Two-electron density-matrix bounds for HPO⁺, (5e, 5o)

The model geometry is Cs, with these bond lengths in Å: P–O 1.48; P–H 1.48. Angle: H–P–O 106°. H is the Coulomb Hamiltonian of 5 electrons in the 5 natural orbitals of a ²A′ CASSCF/cc-pVDZ solution, with 9 inner orbitals (7 a′, 2 a″) kept full. This finite model is defined by its integrals in double precision, and its lower bounds say nothing about the continuum.

Orbitals (Cs labels; main atomic weights):
1 (a′): σ(P–H); P 3s 33%, H 1s 33%, P 3p 25%
2 (a′): in-plane π(P–O); P 3p 48%, P 3s 31%
3 (a′): mixed; O 2p 78%, H 1s 11%
4 (a″): π*(P–O); P 3p 70%, O 2p 10%, non-valence 20%
5 (a′): σ*(P–H); H 1s 45%, P 3p 40%

The determinant Φ with occupations |22100⟩ and unpaired spins up lies at −415.7880 hartree. E is H's lowest doublet eigenvalue, in millihartree (mEh) from there, and −E will be called the correlation energy. How closely does each positivity condition bound E, and what does it forbid?

Energy bounds are rounded outwards (lower ones down, upper ones up). The gaps and percentages that follow come from the printed numbers, and are rounded up where marked ≤ and down where marked ≥.

⟨H⟩ is linear in the one- and two-electron density matrices (the moments), so its minimum under conditions that every state obeys is a lower bound, here certified in interval arithmetic. The minimizing moments are called the optimum. With annihilators a, occupations n = a†a and their total N, ⟨B†B⟩ ≥ 0 for any linear combination B of monomials aa (D), a†a† (Q) or a†a (G). For aaa (T1) or a†aa (T2), the three-electron terms cancel in ⟨B†B + BB†⟩ ≥ 0. With S_z = S = 1/2, the sum rules are ⟨X(N↑ − 3)⟩ = ⟨X(N↓ − 2)⟩ = ⟨XS₊⟩ = 0 for X = 1 or a†a. They fix 3 ↑↑, 6 ↑↓ and 1 ↓↓ electron pairs, and 1, 6 and 3 hole pairs. The 273 distinct moments fill blocks of these sizes.
operators | A′ | A″
D, Q, ΔS_z = 0 | 17 | 8
D, Q, ΔS_z = ±1 | 6 | 4
G, ΔS_z = 0 | 34 | 16
G, ΔS_z = ±1 | 17 | 8
T1, ΔS_z = ±1/2 | 28 | 22
T1, ΔS_z = ±3/2 | 4 | 6
T2, ΔS_z = ±1/2 | 104 | 71
T2, ΔS_z = ±3/2 | 28 | 22

H couples Φ by V = 80 mEh to a function with occupations |20120⟩ that lies Δ = 713 above it, so those two alone reach about Δ/2 − √(V² + Δ²/4) = −8.9. Full CI (40 ²A′ functions) gives a state Ψ with the leading weights |22100⟩ 0.951, |20120⟩ 0.013, |21101⟩ 0.0097, |12101⟩ 0.0058, |11120⟩ 0.0046, |02102⟩ 0.0039 and occupations 1.974, 1.948, 0.997, 0.046, 0.036. Ψ proves E ≤ −42.0174 and is numerically exact, so a lower bound's gap to that is its own slack. Among cheaper upper bounds, CISD (24 functions) gives −41.15 and CISDT (36 functions) gives −41.61, with excitations counted by orbital occupations.

In the ladder, Pauli caps each spin orbital at one electron. An eigenvalue is the least value of a condition's mean square over B with coefficients of norm 1, and the last column has those below −10⁻⁵ of the next two conditions, at each optimum.
conditions | E ≥ | gap | gap over −E | seconds | eigenvalues
D | −973 | 930.9826 | 2216% | 0.06 | Q −1.5, G −3.8
D+Pauli | −711 | 668.9826 | 1592% | 0.06 | Q −0.98, G −2.1
DQ | −59.26 | 17.2426 | 41% | 0.08 | G −0.037, T1 −0.043
DG | −46.44 | 4.4226 | 11% | 0.1 | Q −0.015, T1 −0.016
DQG | −43.819 | 1.8016 | 4.3% | 0.1 | T1 −0.0051, T2 −0.0089
DQG+T1 | −42.1012 | 0.0838 | 0.20% | 0.2 | T2 −0.00024
DQG+T2 | −42.0181 | 0.0007 | 0.0017% | 1.0 | –
DQG+T1+T2 | −42.0176 | 0.0002 | ≤ 0.00048% | 1.7 | –

D alone lets orbital 1 [σ(P–H)] hold 2.49 electrons, and Pauli closes 28% of the D gap.

The D+Pauli optimum violates Q, for example on orbital 1 [σ(P–H)]. For B = a†₁↑a†₁↓, B†B = (1−n₁↑)(1−n₁↓) = 1 − n₁↑ − n₁↓ + n₁↑n₁↓ has the mean 0.006 in Ψ, but −0.758 in that optimum. In all, Q closes 97% of the D+Pauli gap. Imposing this inequality alone gives E ≥ −584, or 19% of the gain from Q.

The DQ optimum violates G, for example on orbital 4 [π*(P–O)]. For B = a†₄↑a₄↓, B†B = (1−n₄↑)n₄↓ = n₄↓ − n₄↑n₄↓ has the rounded mean 0.000 in Ψ, but −0.014 in that optimum. In all, G closes 90% of the DQ gap. Imposing this inequality alone gives E ≥ −56.32, or 19% of the gain from G.

The DG optimum violates Q, for example on orbitals 1 [σ(P–H)], 2 [in-plane π(P–O)], 4 [π*(P–O)] and 5 [σ*(P–H)]. Take B₁ = a†₄↑a†₄↓, B₂ = a†₅↑a†₅↓, B₃ = a†₂↑a†₂↓ and B₄ = a†₁↑a†₁↓.
rounded mean of | Ψ | DG
B₁†B₁ = (1−n₄↑)(1−n₄↓) = 1 − n₄↑ − n₄↓ + n₄↑n₄↓ | 0.977 | 0.972
B₂†B₂ = (1−n₅↑)(1−n₅↓) = 1 − n₅↑ − n₅↓ + n₅↑n₅↓ | 0.973 | 0.970
B₃†B₃ = (1−n₂↑)(1−n₂↓) = 1 − n₂↑ − n₂↓ + n₂↑n₂↓ | 0.016 | 0.017
B₄†B₄ = (1−n₁↑)(1−n₁↓) = 1 − n₁↑ − n₁↓ + n₁↑n₁↓ | 0.006 | 0.006
B₁†B₂ = a₄↓a₄↑a†₅↑a†₅↓ = a†₅↑a†₅↓a₄↓a₄↑ | 0.004 | 0.010
B₁†B₃ = a₄↓a₄↑a†₂↑a†₂↓ = a†₂↑a†₂↓a₄↓a₄↑ | −0.115 | −0.119
B₁†B₄ = a₄↓a₄↑a†₁↑a†₁↓ = a†₁↑a†₁↓a₄↓a₄↑ | −0.028 | −0.052
B₂†B₃ = a₅↓a₅↑a†₂↑a†₂↓ = a†₂↑a†₂↓a₅↓a₅↑ | −0.043 | −0.063
B₂†B₄ = a₅↓a₅↑a†₁↑a†₁↓ = a†₁↑a†₁↓a₅↓a₅↑ | −0.062 | −0.078
B₃†B₄ = a₂↓a₂↑a†₁↑a†₁↓ = a†₁↑a†₁↓a₂↓a₂↑ | 0.006 | 0.001
For B = B₁ + B₂ + 5B₃ + 5B₄, the last column gives ⟨B†B⟩ = 0.972 + 0.970 + 25×0.017 + 25×0.006 + 2×0.010 − 10×0.119 − 10×0.052 − 10×0.063 − 10×0.078 + 50×0.001 = −0.533, against 0.328 in Ψ. In all, Q closes 59% of the DG gap. Imposing this 4×4 block alone gives E ≥ −45.68, or 29% of the gain from Q. All of Q on these 4 orbitals gives E ≥ −45.04, or 53% of that gain.

The DQG optimum violates T1, for example on orbitals 1 [σ(P–H)], 2 [in-plane π(P–O)], 4 [π*(P–O)] and 5 [σ*(P–H)]. Take B₁ = a₅↑a₄↑a₂↓ and B₂ = a₅↑a₄↑a₁↓ (braces are anticommutators).
rounded mean of | Ψ | DQG
{B₁†, B₁} = n₂↓n₄↑n₅↑ + (1−n₂↓)(1−n₄↑)(1−n₅↑) = 1 − n₂↓ − n₄↑ − n₅↑ + n₂↓n₄↑ + n₂↓n₅↑ + n₄↑n₅↑ | 0.0021 | 0.0048
{B₂†, B₂} = n₁↓n₄↑n₅↑ + (1−n₁↓)(1−n₄↑)(1−n₅↑) | 0.0013 | 0.0001
{B₁†, B₂} = [n₄↑n₅↑ − (1−n₄↑)(1−n₅↑)]a†₂↓a₁↓ = −(1 − n₄↑ − n₅↑)a†₂↓a₁↓ | −0.0013 | −0.0034
In the last column the cross term's size exceeds the Cauchy–Schwarz limit √(0.0048×0.0001) = 0.0007. For B = B₁ + 2B₂, ⟨B†B + BB†⟩ = 0.0048 + 4×0.0001 − 4×0.0034 = −0.0084, against 0.0021 in Ψ. In all, T1 closes 95% of the DQG gap. Imposing this 2×2 block alone gives E ≥ −43.784, or 2.0% of the gain from T1. All of T1 on these 4 orbitals gives E ≥ −43.391, or 25% of that gain.

The DQG optimum violates T2, for example on orbitals 1 [σ(P–H)], 2 [in-plane π(P–O)], 3 [mixed] and 5 [σ*(P–H)]. Take B₁ = a†₃↑a₅↓a₃↓, B₂ = a†₅↑a₅↓a₁↓ and B₃ = a†₅↑a₅↓a₂↓.
rounded mean of | Ψ | DQG
{B₁†, B₁} = (1−n₃↑)n₃↓n₅↓ + n₃↑(1−n₃↓)(1−n₅↓) = n₃↑ − n₃↑n₃↓ − n₃↑n₅↓ + n₃↓n₅↓ | 0.9722 | 0.9725
{B₂†, B₂} = n₁↓(1−n₅↑)n₅↓ + (1−n₁↓)n₅↑(1−n₅↓) | 0.0070 | 0.0089
{B₃†, B₃} = n₂↓(1−n₅↑)n₅↓ + (1−n₂↓)n₅↑(1−n₅↓) | 0.0077 | 0.0071
{B₁†, B₂} = −[n₅↓ + (1−n₅↓)]a†₃↓a†₅↑a₃↑a₁↓ = −a†₃↓a†₅↑a₃↑a₁↓ | 0.0618 | 0.0605
{B₁†, B₃} = −[n₅↓ + (1−n₅↓)]a†₃↓a†₅↑a₃↑a₂↓ = −a†₃↓a†₅↑a₃↑a₂↓ | −0.0793 | −0.0854
{B₂†, B₃} = [(1−n₅↑)n₅↓ − n₅↑(1−n₅↓)]a†₁↓a₂↓ = −(n₅↑ − n₅↓)a†₁↓a₂↓ | −0.0038 | −0.0020
For B = B₁ − 3B₂ + 7B₃, the last column gives ⟨B†B + BB†⟩ = 0.9725 + 9×0.0089 + 49×0.0071 − 6×0.0605 − 14×0.0854 + 42×0.0020 = −0.0741, against 0.0911 in Ψ. In all, T2 closes 99.96% of the DQG gap. Imposing this 3×3 block alone gives E ≥ −43.699, or 6.7% of the gain from T2. All of T2 on these 4 orbitals gives E ≥ −42.1152, or 95% of that gain.

The DQG+T1 optimum violates T2, for example on orbitals 1 [σ(P–H)], 2 [in-plane π(P–O)], 3 [mixed] and 5 [σ*(P–H)]. Take B₁ = a†₁↑a₅↓a₃↓, B₂ = a†₂↑a₅↓a₃↓, B₃ = a†₅↑a₂↓a₁↓ and B₄ = a†₅↑a₅↓a₃↓, with {B₁†, B₃} = {B₂†, B₃} = 0.
rounded mean of | Ψ | DQG+T1
{B₁†, B₁} = (1−n₁↑)n₃↓n₅↓ + n₁↑(1−n₃↓)(1−n₅↓) = n₁↑ − n₁↑n₃↓ − n₁↑n₅↓ + n₃↓n₅↓ | 0.971970 | 0.971749
{B₂†, B₂} = (1−n₂↑)n₃↓n₅↓ + n₂↑(1−n₃↓)(1−n₅↓) | 0.958578 | 0.958305
{B₃†, B₃} = n₁↓n₂↓(1−n₅↑) + (1−n₁↓)(1−n₂↓)n₅↑ | 0.951205 | 0.950869
{B₄†, B₄} = n₃↓(1−n₅↑)n₅↓ + (1−n₃↓)n₅↑(1−n₅↓) | 0.002964 | 0.002916
{B₁†, B₂} = −[n₃↓n₅↓ − (1−n₃↓)(1−n₅↓)]a†₂↑a₁↑ = (1 − n₃↓ − n₅↓)a†₂↑a₁↑ | −0.005601 | −0.005533
{B₁†, B₄} = −[n₃↓n₅↓ − (1−n₃↓)(1−n₅↓)]a†₅↑a₁↑ = (1 − n₃↓ − n₅↓)a†₅↑a₁↑ | 0.031308 | 0.031336
{B₂†, B₄} = −[n₃↓n₅↓ − (1−n₃↓)(1−n₅↓)]a†₅↑a₂↑ = (1 − n₃↓ − n₅↓)a†₅↑a₂↑ | −0.039669 | −0.039686
{B₃†, B₄} = [(1−n₅↑) + n₅↑]a†₁↓a†₂↓a₅↓a₃↓ = a†₁↓a†₂↓a₅↓a₃↓ | 0.016404 | 0.016796
For B = 4B₁ − 5B₂ + 2B₃ − 117B₄, the last column gives ⟨B†B + BB†⟩ = 16×0.971749 + 25×0.958305 + 4×0.950869 + 13689×0.002916 + 40×0.005533 − 936×0.031336 − 1170×0.039686 − 468×0.016796 = −0.176115, against 0.724936 in Ψ. In all, T2 closes 99.8% of the DQG+T1 gap. Imposing this 4×4 block alone gives E ≥ −42.1008, or 0.5% of the gain from T2. All of T2 on these 4 orbitals gives E ≥ −42.0541, or 56% of that gain.

The optima's moments, here and above, are uncertified. In this selection, n with no arrow counts both spins, and S is an orbital's spin.
rounded mean of | Ψ | DQG+T1+T2 | DQG+T1 | DQG | DQ
n₁ | 1.974 | 1.974 | 1.974 | 1.971 | 1.954
n₂ | 1.948 | 1.948 | 1.947 | 1.942 | 1.946
n₃ | 0.997 | 0.997 | 0.997 | 0.997 | 0.998
n₄ | 0.046 | 0.046 | 0.047 | 0.052 | 0.050
n₅ | 0.036 | 0.036 | 0.036 | 0.037 | 0.053
a†₄↑a†₄↓a₂↓a₂↑ | −0.115 | −0.115 | −0.115 | −0.113 | −0.119
a†₅↑a†₅↓a₁↓a₁↑ | −0.062 | −0.062 | −0.063 | −0.072 | −0.102
a†₅↑a†₅↓a₂↓a₂↑ | −0.043 | −0.043 | −0.043 | −0.050 | −0.071
S₃·S₅ | −0.008 | −0.008 | −0.008 | −0.009 | −0.015
S₁·S₂ | −0.005 | −0.005 | −0.005 | −0.003 | −0.002

So −42.0176 ≤ E ≤ −42.0174. CISD provably holds at least 41.15/43.819 ≥ 93.9% of the correlation energy by DQG, and 41.15/42.0176 ≥ 97.9% by DQG+T1+T2.